Free energy of the Ashkin–Teller model on the square lattice

The infinite square lattice has a site at each integer (x,y). Bonds join sites that differ by (1,0) or (0,1). Each site has an arrow at 0, 1, 2 or 3 right angles. δᵢⱼ is 1 for parallel arrows, oᵢⱼ is 1 for opposite ones, and both are otherwise 0. The Boltzmann weight has a factor 3^δᵢⱼ · (1/2)^oᵢⱼ for each bond. Bound κ = lim Z^(1/N), where Z sums these weights on a rectangle of N sites with free boundaries. The free energy per site is −kT ln κ.

Bounds are rounded outwards (lower ones down, upper ones up), and the gaps between them come from the printed numbers.

Let λₙ and μₙ be the growth factors of Z per row on an open strip and on a cylinder, with rows of n sites. Building Z column by column instead uses a matrix S that is symmetric, because the weights are mirror symmetric. It is also positive semidefinite, by Schur's product theorem, since the matrix of weights along a bond of a row is. Rayleigh's principle for S, with half of a strip as trial vector, gives κ^(n−m) ≥ λₙ/λₘ for any m < n, and tr Sⁿ gives κⁿ ≤ μₙ (Calkin–Wilf).

Each growth factor is the top eigenvalue of a transfer matrix T. Rows equivalent under spatial symmetry, exchanging 1 with 3, exchanging 0 with 2 or exchanging 0 with 1 and 2 with 3 form one class. Entry (i, j) sums the weights of all rows of class j that can follow one of class i.

Strip of 1, on 0 alone: λ₁ = 11/2.
Strip of 2, on 00, 01, 02: 8T = [270 112 20; 168 130 28; 120 112 45] maps (58, 45, 37) to (21440, 16630, 13665), so 13665/37 ≤ 8λ₂ ≤ 21440/58. Numerically, λ₂ ≈ 46.202.
Cylinder of 2, joined both ways round, on 00, 01, 02: 16T = [1620 224 20; 1008 260 28; 720 224 45] maps (6, 4, 3) to (10676, 7172, 5351), so 10676/6 ≤ 16μ₂ ≤ 7172/4. Numerically, μ₂ ≈ 111.29.
Strip of 3, on 000, 001, 002, 010, 012, 013, 020: 32T = [8388 4896 696 816 416 416 58; 3672 5340 924 616 616 540 52; 2088 3696 1746 416 816 616 58; 3672 3696 624 1164 464 616 102; 1872 3696 1224 464 1164 616 52; 1872 3240 924 616 616 890 102; 2088 2496 696 816 416 816 233] maps (47, 31, 23, 28, 22, 20, 19) to (603442, 401964, 295892, 358570, 282620, 260214, 244267), so 358570/28 ≤ 32λ₃ ≤ 260214/20. Numerically, λ₃ ≈ 402.61.
Cylinder of 3, on 000, 001, 002, 012: 32T = [25164 7344 522 624; 11016 7188 618 848; 6264 4944 1047 1024; 5616 5088 768 1198] maps (46, 24, 15, 14) to (1350366, 700390, 436841, 408740), so 436841/15 ≤ 32μ₃ ≤ 1350366/46. Numerically, μ₃ ≈ 916.46.

Each eigenvalue lies between a Rayleigh quotient and the largest ratio (Tv)ᵢ/vᵢ of a positive vector (Collatz–Wielandt), and what follows uses those enclosures unrounded, or the exact values. The table takes the best m, and gives the least gap so far in ln κ over the estimated entropy, Δ ≈ 0.27 per site.
n | m | κ ≥ | κ ≤ | gap/Δ | time
2 | 1 | 8.4002 | 10.5493 | 84% | <0.01 s
3 | 2 | 8.7142 | 9.7134 | 40% | <0.01 s
4 | 3 | 8.8833 | 9.4803 | 24% | <0.01 s
5 | 4 | 8.9950 | 9.3928 | 16% | 0.01 s
6 | 5 | 9.0762 | 9.3542 | 11% | 0.07 s
7 | 6 | 9.1377 | 9.3354 | 7.9% | 0.4 s
8 | 7 | 9.1845 | 9.3256 | 5.6% | 2 s
9 | 8 | 9.2199 | 9.3203 | 4.0% | 11 s

The trial vector may also weight the states 0, 1, 2, 3 along each side of the strip: (1, 3, 1, 1) lifts √(λ₃/λ₁) from 8.5558 to 9.3021, and (1, 2, 1, 0) lifts λ₄/λ₃ from 8.8833 to 9.3123.

Altogether 9.3123 ≤ κ ≤ 9.3203, so 2.23133 ≤ ln κ ≤ 2.23220.